20 free fermions in a polyomino of 16 squares

· A · B · ·
· C D E · ·
F G H I · ·
J K L M N O
· P · · · ·

A to P are unit squares. Spinless fermions fill the lowest 20 levels λₙ of the continuum −∇² in their union, which has hard walls. Bound each level and the total energy. Which level is sin πx sin πy?

Bounds are rounded outwards (lower ones down, upper ones up). Gaps and percentages come from the printed bounds.

With area 16, the Li–Yau bound on the sum is 2π×20²/16 ≥ 157.0. Cutting the region into rectangles, and freeing each side that isn't entirely wall, lowers every level. A rectangle's levels are π² times the sum of (half-waves/length)² along x and y:

piece | size | hard on | levels/π²
A, B | 1×1 | left, right, top | 1 + (1/2)² = 5/4; too high: 1 + (3/2)² = 13/4
CDE | 3×1 | left, right | (1/3)² + 0 = 1/9; (2/3)² + 0 = 4/9; 1 + 0 = 1; (1/3)² + 1 = 10/9; (2/3)² + 1 = 13/9; too high: (4/3)² + 0 = 16/9
FGJK | 2×2 | left | (1/4)² + 0 = 1/16; (1/4)² + (1/2)² = 5/16; (3/4)² + 0 = 9/16; (3/4)² + (1/2)² = 13/16; (1/4)² + 1 = 17/16; (3/4)² + 1 = 25/16; (5/4)² + 0 = 25/16; too high: (5/4)² + (1/2)² = 29/16
HILM | 2×2 | bottom | 0 + (1/4)² = 1/16; (1/2)² + (1/4)² = 5/16; 0 + (3/4)² = 9/16; (1/2)² + (3/4)² = 13/16; 1 + (1/4)² = 17/16; 0 + (5/4)² = 25/16; 1 + (3/4)² = 25/16; too high: (1/2)² + (5/4)² = 29/16
NO | 2×1 | right, bottom, top | (1/4)² + 1 = 17/16; (3/4)² + 1 = 25/16; too high: (5/4)² + 1 = 41/16
P | 1×1 | left, right, bottom | 1 + (1/2)² = 5/4; too high: 1 + (3/2)² = 13/4

Hard partitions raise every level:

piece | size | levels/π²
A, B, P | 1×1 | 1 + 1 = 2; too high: 1 + 2² = 5
CDEGHIKLM | 3×3 | (1/3)² + (1/3)² = 2/9; (1/3)² + (2/3)² = 5/9; (2/3)² + (1/3)² = 5/9; (2/3)² + (2/3)² = 8/9; (1/3)² + 1 = 10/9; 1 + (1/3)² = 10/9; (2/3)² + 1 = 13/9; 1 + (2/3)² = 13/9; (1/3)² + (4/3)² = 17/9; (4/3)² + (1/3)² = 17/9; 1 + 1 = 2; (2/3)² + (4/3)² = 20/9; (4/3)² + (2/3)² = 20/9; too high: 1 + (4/3)² = 25/9
FJ | 1×2 | 1 + (1/2)² = 5/4; 1 + 1 = 2; too high: 1 + (3/2)² = 13/4
NO | 2×1 | (1/2)² + 1 = 5/4; 1 + 1 = 2; too high: (3/2)² + 1 = 13/4

Crouzeix–Raviart levels μₙ on triangles of diameter at most h give 1/λₙ ≤ 1/μₙ + (0.1893h)² (Liu). This proves λ₂₃ ≥ 24.4, which lets the Lehmann–Goerisch method turn 22 piecewise polynomial Ritz functions into lower bounds. Level by level, there are four lower bounds and two upper ones:

n | ≥ cut | ≥ enclosing 6×5 box | ≥ Liu | ≥ Lehmann | ≤ Ritz | ≤ partitioned
1 | 0.61 | 0.66 | 1.83 | 1.84483 | 1.84484 | 2.20
2 | 0.61 | 1.49 | 3.81 | 3.84643 | 3.84645 | 5.49
3 | 1.09 | 1.85 | 4.98 | 5.03723 | 5.03725 | 5.49
4 | 3.08 | 2.67 | 6.45 | 6.51189 | 6.51191 | 8.78
5 | 3.08 | 2.86 | 7.62 | 7.72537 | 7.72541 | 10.97
6 | 4.38 | 3.82 | 8.97 | 9.11262 | 9.11269 | 10.97
7 | 5.55 | 4.04 | 10.07 | 10.20711 | 10.20716 | 12.34
8 | 5.55 | 4.64 | 10.76 | 10.90157 | 10.90162 | 12.34
9 | 8.01 | 4.78 | 11.11 | 11.23623 | 11.23628 | 14.26
10 | 8.01 | 5.96 | 12.27 | 12.43194 | 12.43200 | 14.26
11 | 9.86 | 6.02 | 13.41 | 13.60715 | 13.60721 | 18.65
12 | 10.48 | 6.59 | 13.75 | 13.99892 | 13.99902 | 18.65
13 | 10.48 | 7.24 | 14.84 | 15.05950 | 15.05957 | 19.74
14 | 10.48 | 7.41 | 15.52 | 15.76113 | 15.76130 | 19.74
15 | 10.96 | 7.93 | 16.15 | 16.41514 | 16.41528 | 19.74
16 | 12.33 | 8.43 | 17.49 | 17.78092 | 17.78122 | 19.74
17 | 12.33 | 8.78 | 18.41 | 18.71659 | 18.71696 | 19.74
18 | 12.33 | 10.14 | 19.35 | 19.73918 | 19.73922 | 19.74
19 | 14.25 | 10.26 | 19.99 | 20.41214 | 20.41329 | 21.94
20 | 15.42 | 10.40 | 20.37 | 20.76582 | 20.76647 | 21.94

Below, bracketing sums the cut and partitioned columns, and the finer Liu row and the last row sum theirs. The other rows are separate runs. Rows with a polynomial degree use Lehmann–Goerisch and Ritz, on meshes that are plain or graded towards the re-entrant corners. Liu's totals are compared with the last upper bound.

method | size | total ≥ | total ≤ | gap/upper | time
bracketing | 7 and 6 pieces | 158 | 297 | 47% | –
Liu, h = 0.50 | 360 edges | 203.8 | – | 19% | 90 ms
Liu, h = 0.13 | 6048 edges | 247.1 | – | 1.6% | 1.3 s
degree 2 | 105 functions | no bound, as Ritz value 22 is 27.70 | 272.7 | – | 10 ms
degree 3 | 253 functions | 240 | 253 | 5.1% | 40 ms
degree 3, graded | 865 functions | 249.0 | 251.7 | 1.1% | 0.1 s
degree 5, graded | 4221 functions | 251.1117 | 251.1152 | 0.0014% | 0.6 s

The function sin πx sin πy vanishes on every grid line, so 2π² = 19.739… is an exact level. Only the enclosure of λ₁₈ contains it, so it is that level, and simple. It has 16 nodal domains, where Courant's theorem allows 18.